Charge transfer with four strictly correlated electrons on 9 sites of a body-centred cubic lattice

A finite lattice model has four electrons, at most one per site. With coordinates in units of 1/√3, the sites are A (1,1,0), B (3,1,0), C (0,0,1), D (2,0,1), E (2,2,1), F (1,1,2), G (0,2,3), H (2,2,3), J (1,3,4). The Coulomb pair energy 100/r is rounded to w = 100, 87, 61, 52, 50, 40, 39, 35 at squared distances r² = 1, 4/3, 8/3, 11/3, 4, 19/3, 20/3, 8. For 0 ≤ x ≤ 1 the mean occupations are ρ = A 0.4, B 0.6, C 0.5, D 1 − x, E 0.4, F 0.4, G x, H 0.4, J 0.3. A plan is a mixture of configurations (lists of occupied sites) with these means, and V(x) is the least mean repulsion of any plan.

The pair energies are
   B   C   D   E   F   G   H   J
A 87 100 100 100  87  52  52  39
B     52 100 100  61  40  52  35
C         87  61 100  61  50  40
D             87 100  50  61  40
E                100  61  87  52
F                    100 100  61
G                         87 100
H                            100

Lower bounds. For a potential u on the sites, let c be the least of repulsion minus summed u over the 126 configurations. Averaging over a plan gives V(x) ≥ c + Σ u_i ρ_i(x), a line of slope u_G − u_D. Each u below is optimal at the stated x, and a configuration that attains c is in brackets.
1. At x = 0, u = (138, 120, 88, 165, 151, 149, 33, 66, 0) has c = 535 − 572 = −37 (ABDF) and Σuρ = 482.6 − 132x, so V ≥ 445.6 − 132x.
2. At x = 1, u = (30, 0, 2, 17, 65, 89, 57, 32, 0) has c = 427 − 176 = 251 (ABFG) and Σuρ = 104.4 + 40x, so V ≥ 355.4 + 40x.
3. Lines 1 and 2 cross at x ≈ 0.52, where u = (67, 59, 43, 91, 102, 116, 43, 69, 0) has c = 439 − 311 = 128 (ABFH) and Σuρ = 289.5 − 48x, so V ≥ 417.5 − 48x.
4. Lines 1 and 3 cross at x ≈ 0.33, where u = (98, 86, 55, 125, 117, 119, 43, 69, 0) has c = 439 − 372 = 67 (ABFH) and Σuρ = 365.3 − 82x, so V ≥ 432.3 − 82x.
5. Lines 2 and 3 cross at x ≈ 0.71, where u = (38, 4, 17, 43, 69, 107, 57, 43, 0) has c = 427 − 206 = 221 (ABFG) and Σuρ = 156.7 + 14x, so V ≥ 377.7 + 14x.
6. Lines 1 and 4 cross at x ≈ 0.27, where u = (138, 116, 95, 165, 147, 159, 43, 69, 0) has c = 535 − 578 = −43 (ABDF) and Σuρ = 487.3 − 122x, so V ≥ 444.3 − 122x.
7. Lines 3 and 4 cross at x ≈ 0.44, where u = (79, 71, 55, 103, 102, 116, 43, 69, 0) has c = 439 − 335 = 104 (ABFH) and Σuρ = 319.5 − 60x, so V ≥ 423.5 − 60x.
8. Lines 3 and 5 cross at x ≈ 0.64, where u = (71, 37, 43, 69, 102, 126, 57, 69, 0) has c = 427 − 291 = 136 (ABFG) and Σuρ = 259.9 − 12x, so V ≥ 395.9 − 12x.
9. Lines 2 and 5 cross at x ≈ 0.86, where u = (45, 0, 24, 39, 65, 103, 64, 39, 7) has c = 427 − 212 = 215 (ABFG) and Σuρ = 153.9 + 25x, so V ≥ 368.9 + 25x.
10. Lines 1 and 6 cross at x = 0.13, where u = (138, 116, 95, 165, 147, 156, 40, 66, 0) has c = 535 − 575 = −40 (ABDF) and Σuρ = 484.9 − 125x, so V ≥ 444.9 − 125x.

Upper bounds. At both ends, and wherever the highest line changes, a plan attains it:
x = 0: 0.3 ABDF + 0.2 CDEH + 0.2 CDEJ + 0.1 ABDH + 0.1 BCDH + 0.1 BDFJ costs 0.3·535 + 0.2·433 + 0.2·367 + 0.1·452 + 0.1·402 + 0.1·397 = 445.6.
Lines 1 and 10, x = 0.7/7 = 0.1: 0.2 ABDF + 0.2 BCDH + 0.2 CDEH + 0.1 ABFJ + 0.1 ADEG + 0.1 BDFJ + 0.1 CDEJ costs 0.2·535 + 0.2·402 + 0.2·433 + 0.1·370 + 0.1·450 + 0.1·397 + 0.1·367 = 432.4.
Lines 10 and 6, x = 0.6/3 = 0.2: 0.2 ABFJ + 0.2 BCDH + 0.2 CDEH + 0.1 ABDF + 0.1 ADEG + 0.1 BDFJ + 0.1 CDEG costs 0.2·370 + 0.2·402 + 0.2·433 + 0.1·535 + 0.1·450 + 0.1·397 + 0.1·407 = 419.9.
Lines 6 and 4, x = 12/40 = 0.3: 0.2 ABFJ + 0.2 BCDH + 0.2 CDEG + 0.1 ABFH + 0.1 ADEG + 0.1 BDFJ + 0.1 CDEH costs 0.2·370 + 0.2·402 + 0.2·407 + 0.1·439 + 0.1·450 + 0.1·397 + 0.1·433 = 407.7.
Lines 4 and 7, x = 8.8/22 = 0.4: 0.3 ABFJ + 0.3 CDEG + 0.1 ABFH + 0.1 BCDH + 0.1 BDGH + 0.1 CDEH costs 0.3·370 + 0.3·407 + 0.1·439 + 0.1·402 + 0.1·390 + 0.1·433 = 399.5.
Lines 7 and 3, x = 6/12 = 0.5: 0.3 ABFJ + 0.3 CDEG + 0.1 ABFH + 0.1 BCGH + 0.1 BDGH + 0.1 CDEH costs 0.3·370 + 0.3·407 + 0.1·439 + 0.1·342 + 0.1·390 + 0.1·433 = 393.5.
Lines 3 and 8, x = 21.6/36 = 0.6: 0.3 ABFJ + 0.3 CDEG + 0.2 BCGH + 0.1 ABFH + 0.1 DEGH costs 0.3·370 + 0.3·407 + 0.2·342 + 0.1·439 + 0.1·433 = 388.7.
Lines 8 and 5, x = 18.2/26 = 0.7: 0.3 ABFJ + 0.2 BCGH + 0.2 CDEG + 0.1 ABFG + 0.1 CEGH + 0.1 DEGH costs 0.3·370 + 0.2·342 + 0.2·407 + 0.1·427 + 0.1·407 + 0.1·433 = 387.5.
Lines 5 and 9, x = 8.8/11 = 0.8: 0.2 ABFG + 0.2 ABFJ + 0.2 BCGH + 0.2 CEGH + 0.1 CDEG + 0.1 DEGJ costs 0.2·427 + 0.2·370 + 0.2·342 + 0.2·407 + 0.1·407 + 0.1·390 = 388.9.
Lines 9 and 2, x = 13.5/15 = 0.9: 0.3 ABFG + 0.2 BCGH + 0.2 CEGH + 0.1 ABFJ + 0.1 CEGJ + 0.1 DEGJ costs 0.3·427 + 0.2·342 + 0.2·407 + 0.1·370 + 0.1·375 + 0.1·390 = 391.4.
x = 1: 0.3 ABFG + 0.2 CEGH + 0.2 CEGJ + 0.1 ABGH + 0.1 BCGH + 0.1 BFGJ costs 0.3·427 + 0.2·407 + 0.2·375 + 0.1·370 + 0.1·342 + 0.1·397 = 395.4.
Mixing neighbouring plans attains it in between, so V is exact throughout. Its greatest sag below its end-to-end chord is 27, and relative to that the largest gap was 59% with 2 lines, 15% with 3 or 4, 5.6% with 5 to 7, 2.4% with 8 and 0.78% with 9.

At a kink two potentials are optimal, so their difference stops a combination of counts n from fluctuating:
x | slope | in every optimal plan
0.1 | −132 → −125 | 7n(CFG) − 4n(BE) = 3
0.2 | −125 → −122 | n(FGH) = 1
0.3 | −122 → −82 | 4n(GHJ) + n(BE) = 5
0.4 | −82 → −60 | 22n(D) + 19n(A) + 15n(BE) + 3n(F) = 37, and also n(AD) = 1
0.5 | −60 → −48 | n(ABCD) = 2
0.6 | −48 → −12 | 7n(G) + 5n(F) + 2n(A) − 11n(BD) = −4, and also n(AG) = 1
0.7 | −12 → 14 | 33n(GJ) + 14n(F) + 7n(CDH) = 47, and also n(GJ) = 1
0.8 | 14 → 25 | n(ACGJ) = 2
0.9 | 25 → 40 | 7n(BE) − 7n(F) − 8n(A) − 15n(CD) = −8, and also n(ACD) = 1
For any bias b between −122 and −82, V(x) − bx is least at x = 0.3.